Glauber dynamics of a lattice gas on the breathing pyrochlore lattice

Every site of the breathing pyrochlore lattice (each site has 3 up-tetrahedron bonds and 3 down-tetrahedron bonds) has a particle (●) or none (○). A configuration's weight has a factor 3/2 per up-tetrahedron bond with both ends occupied, 1/3 per down-tetrahedron bond with both ends occupied and 2/3 per particle. At rate 1 each site is redrawn given the rest. Bound the generator's least nonzero decay rate Δ, for all large periodic systems whose sides are multiples of 6 cells.

All bounds and ranges are rounded outwards (lower limits down, upper ones up). The percentage width comes from the printed bounds.

Dobrushin's bound. A one-site difference between two coupled copies heals at rate 1. It spreads to a neighbour no faster than its influence, the total variation by which it changes that neighbour's law. So Δ ≥ 1 − Σ influence. Throughout, outside neighbours are treated as independent, even if shared or adjacent, which only adds cases. A site's law, as one neighbour (the partner) changes, with one row for each value of its odds:
other neighbours | odds ●:○ without the partner | P(●) if the partner is ●, ○ | influence
up-tetrahedron bond (largest only):
up-tetrahedron ●●, down-tetrahedron ●●○ | 1:6 | 1/5, 1/7 | 2/35
up-tetrahedron ●●, down-tetrahedron ●○○ | 1:2 | 3/7, 1/3 | 2/21
up-tetrahedron ●●, down-tetrahedron ○○○ | 3:2 | 9/13, 3/5 | 6/65
up-tetrahedron ●○, down-tetrahedron ●●○ | 1:9 | 1/7, 1/10 | 3/70
up-tetrahedron ●○, down-tetrahedron ●○○ | 1:3 | 1/3, 1/4 | 1/12
up-tetrahedron ●○, down-tetrahedron ○○○ | 1:1 | 3/5, 1/2 | 1/10
up-tetrahedron ○○, down-tetrahedron ●○○ | 2:9 | 1/4, 2/11 | 3/44
up-tetrahedron ○○, down-tetrahedron ○○○ | 2:3 | 1/2, 2/5 | 1/10
down-tetrahedron bond (largest only):
up-tetrahedron ●●●, down-tetrahedron ●● | 1:4 | 1/13, 1/5 | 8/65
up-tetrahedron ●●●, down-tetrahedron ●○ | 3:4 | 1/5, 3/7 | 8/35
up-tetrahedron ●●●, down-tetrahedron ○○ | 9:4 | 3/7, 9/13 | 24/91
up-tetrahedron ●●○, down-tetrahedron ●○ | 1:2 | 1/7, 1/3 | 4/21
up-tetrahedron ●●○, down-tetrahedron ○○ | 3:2 | 1/3, 3/5 | 4/15
up-tetrahedron ●○○, down-tetrahedron ●○ | 1:3 | 1/10, 1/4 | 3/20
up-tetrahedron ●○○, down-tetrahedron ○○ | 1:1 | 1/4, 1/2 | 1/4
up-tetrahedron ○○○, down-tetrahedron ○○ | 2:3 | 2/11, 2/5 | 12/55
Here 1 − (3·0.1 + 3·4/15) is −1/10, so it fails.

Pairs. Minus the generator is a sum H of projectors hₓ = 1 − (conditional average over site x), which commute unless adjacent, so H² ≥ H + Σ{h,h′} over bonds. Also {h,h′} ≥ −c(h + h′), with c the two sites' maximal correlation given the rest. The largest distinct values:
bond | their odds without each other | joint weights | c²
up-tetrahedron | 1:1, 1:1 | [[3,2], [2,2]] | 2²/(5·4·5·4) = 1/100
down-tetrahedron | 3:2, 3:2 | [[3,6], [6,4]] | 24²/(9·10·9·10) = 16/225
So the largest c on each bond equals the largest influence, and this gains nothing on Dobrushin.

The coefficient of h may depend on the other sites, which h leaves alone. An exact check shows {h,h′} + ah + a′h′ ≥ 0 with these a, listed by the site's odds without its partner, for partner ●, ○:
up-tetrahedron bond: 1:18 → 0.011, 0.03; 3:2 → 0.066, 0.143; 1:27 → −0.03, 0.112; 2:81 → −0.039, 0.123; 2:27 → −0.01, 0.094; 2:9 → 0.033, 0.088; 2:3 → 0.066, 0.131; 1:6 → 0.032, 0.065; 1:9 → 0.01, 0.076; 1:2 → 0.064, 0.118; 1:3 → 0.05, 0.099; 1:1 → 0.07, 0.14
down-tetrahedron bond: 1:4 → 0.282, 0.109; 3:4 → 0.337, 0.198; 9:4 → 0.291, 0.227; 1:6 → 0.303, 0.078; 3:2 → 0.35, 0.199; 1:9 → 0.231, 0.058; 2:27 → 0.17, 0.042; 2:9 → 0.277, 0.1; 2:3 → 0.414, 0.162; 1:2 → 0.358, 0.155; 1:3 → 0.339, 0.125; 1:1 → 0.396, 0.178
Over its bonds, a site's a add up, for example, to 0.065 + 2·0.01 + 0.078 + 2·0.358 = 0.879 amid up-tetrahedron ●●○, down-tetrahedron ●●○; 0.118 + 2·0.05 + 0.35 + 2·0.155 = 0.878 amid up-tetrahedron ●●○, down-tetrahedron ●○○; 0.143 + 2·0.07 + 3·0.199 = 0.88 amid up-tetrahedron ●●○, down-tetrahedron ○○○; 0.033 + 2·0.099 + 2·0.125 + 0.396 = 0.877 amid up-tetrahedron ●○○, down-tetrahedron ●○○; 0.066 + 2·0.14 + 3·0.178 = 0.88 amid up-tetrahedron ●○○, down-tetrahedron ○○○; 3·0.088 + 2·0.1 + 0.414 = 0.878 amid up-tetrahedron ○○○, down-tetrahedron ●○○; 3·0.131 + 3·0.162 = 0.879 amid up-tetrahedron ○○○, down-tetrahedron ○○○. The largest possible sum is 0.88, so Δ ≥ 0.12.

Clusters. A semidefinite program shares the products in H² among the bonds and the connected sets of k sites, so that each set's Σb{h,h′} + Σah is ≥ 0 for every boundary. Then Δ ≥ 1 − Σa, summed over the sets that contain a site.
k | shapes | boundary cases | Δ ≥ (each a constant) | Δ ≥ (each a depends on the neighbours) | unknowns in the latter | seconds
2 | 2 | 156 | fails (≈ −0.10) | 0.124 | 48 | 0.1
3 | 3 | 1692 | 0.309 | 0.405 | 185 | 4
Without the positive products of non-neighbours, k = 3 gives 0.405.

Upper bound. Δ ≤ ⟨H²⟩/⟨H⟩ for any test function. Take Σεₓuₓ, with u = 1, 0 on ●, ○ and ε having phases in multiples of π/3 whose differences have mean cosine 1 on up-tetrahedron bonds and −1/3 on down-tetrahedron bonds (averaging over the pattern's symmetric images gives every such bond that mean). With dₓ = hₓuₓ, the ratio is 1 + 2Σ_bonds Re(ε*ε′)⟨dd′⟩/Σ_sites |ε|²⟨d²⟩. Each average lies between its extremes over all boundary conditions of a surrounding patch:
patch | ⟨d²⟩ | ⟨dd′⟩ up-tetrahedron | ⟨dd′⟩ down-tetrahedron | Δ ≤
10 sites (0.04 s) | 0.133 to 0.206 | −0.0177 to −0.0078 | 0.0206 to 0.046 | 0.787
14 sites (0.06 s) | 0.139 to 0.202 | −0.017 to −0.0086 | 0.0213 to 0.045 | 0.767
20 sites (0.6 s) | 0.153 to 0.198 | −0.0164 to −0.0098 | 0.0229 to 0.0432 | 0.736
Per cell, the last is 1 + (−12·0.0098 − 4·0.0229)/(4·0.198). So 0.405 ≤ Δ ≤ 0.736, a width of 45% of the upper bound.